Onsager's lower bound for V²⁰⁺

V²⁰⁺ (lithium-like vanadium) has 3 electrons and a fixed nucleus, with H = Σᵢ(−½∇ᵢ² − 23/rᵢ) + W (continuum, nonrelativistic, atomic units), where W sums 1/rᵢⱼ over 3 pairs. Bound its lowest energy E by replacing W with a one-electron potential.

Bounds are rounded outwards (lower ones down, upper ones up). Gaps and percentages come from the printed numbers.

The Hartree–Fock determinant 1s² 2s ²S gives E ≤ −571.95. Its repulsion, 22.81, is a spherical Hartree energy of 39.04 less X = 16.23 for exchange and self-interaction. Dropping W leaves hydrogenic shells with 2 and 1 electrons, so E ≥ −23²(2/2 + 1/8) ≥ −595.13.

Smear each electron into a unit cloud ∝ exp(−|x − xᵢ|²/s²). By Newton's theorem two clouds repel by at most 1/rᵢⱼ, and the 3 clouds minus any screening charge σ have positive Coulomb energy, a square that we drop. If σ is a sum of Gaussians with charges q and radii a,

W ≥ Σᵢu(rᵢ) − D,  u(r) = Σq erf(r/√(a² + s²))/r − 1/(√(2π)s),  D = ΣΣqq′/√(π(a² + a′²)).

The electrons are now independent, so E is at least the sum of the 3 lowest levels of −½∇² − 23/r + u, less D. One Gaussian, with q = 2.83, a = 0.14 and s = 0.1, makes u = 2.83 erf(r/√0.0296)/r − 1/(0.1√(2π)) and D = 2.83²/(0.14√(2π)) ≤ 22.83. Sturm counts bound the levels from below, per electron: 1s² −250.98, 2s −59.31, so E ≥ −561.27 − 22.83 = −584.10.

Mean radii run from 0.066 to 0.28, so let each electron take, at each r, the allowed s that makes u largest. Each row refits the parameters (the first four rows start from the later ones), and its gap is measured from −571.95.

Gaussians in σ | total charge | allowed widths | E ≥ | gap | gap/X | seconds
1 | 2.83 | 0.1 | −584.10 | 12.15 | 0.749 | 0.5
2 | 3.01 | 0.099 | −583.99 | 12.04 | 0.742 | 0.3
2 | 3.01 | 0.071, 0.17 | −582.47 | 10.52 | 0.648 | 0.3
2 | 2.98 | 0.065, 0.1, 0.2 | −582.23 | 10.28 | 0.633 | 0.3
1 | 2.58 | all | −582.32 | 10.37 | 0.639 | 0.3
2 | 2.95 | all | −581.92 | 9.97 | 0.614 | 0.4

Of the first row's gap, more Gaussians alone remove 0.91%, free widths alone 15%, and both 18%.

With the single width 0.099, (q, a) = (1.8, 0.11), (1.21, 0.25) gives D ≤ 23.09 and, per electron, the lower bounds 1s² −250.87, 2s −59.16, so E ≥ −560.90 − 23.09 = −583.99.

The last row's (q, a) = (1.76, 0.078), (1.19, 0.25) gives D ≤ 27.13 (the unrounded sum of self-energies near 15.8, 2.26 and a cross term near 9.02). At a few radii, with one term for each Gaussian and the smeared electron's self-energy last, adding the terms as rounded:

r | best s | u(r) | screened charge 23 − ru
0.05 | 0.063 | 18.3 + 5.1 − 6.3 = 17.1 | 22.1
0.1 | 0.084 | 13.8 + 4.9 − 4.7 = 14.0 | 21.6
0.2 | 0.14 | 8.1 + 4.0 − 2.8 = 9.3 | 21.1
0.5 | 0.34 | 3.37 + 2.16 − 1.17 = 4.36 | 20.8

Its lowest levels, beside those of the bare nucleus:

subshell | electrons | −23²/2n² | level ≥ | running sum
1s | 2 | −265 | −248.45 | −496.90
2s | 1 | −66.1 | −57.89 | −554.79

So E ≥ −554.79 − 27.13 = −581.92, and the gap of 9.97 is 1.7% of the upper bound's size and 44% of the repulsion. Deleting each Gaussian in turn, without refitting, costs 9.5 and 2.2.

Evaluating each step in the determinant splits the gap (uncertified):

source | first row | last row
smearing | 8.33 | 6.24
square: clouds about their mean | 3.61 | 3.65
square: that mean minus σ | 0.11 | 0.01
the rest: orbital relaxation, mesh and rounding | 0.10 | 0.07

The hole energy, u minus the potential of σ, stands in for exchange. Per electron:

orbital | ⟨r⟩ | s there | exchange | hole energy | ratio
1s | 0.066 | 0.068 | −7.18 | −9.56 | 1.3
2s | 0.28 | 0.19 | −1.86 | −3.46 | 1.9

Summed over the determinant's electrons, hole energies overshoot exchange by 4.8 and 1.6 in shells n = 1 and 2. The gap is 17% of the 2s orbital's binding energy, 57.2.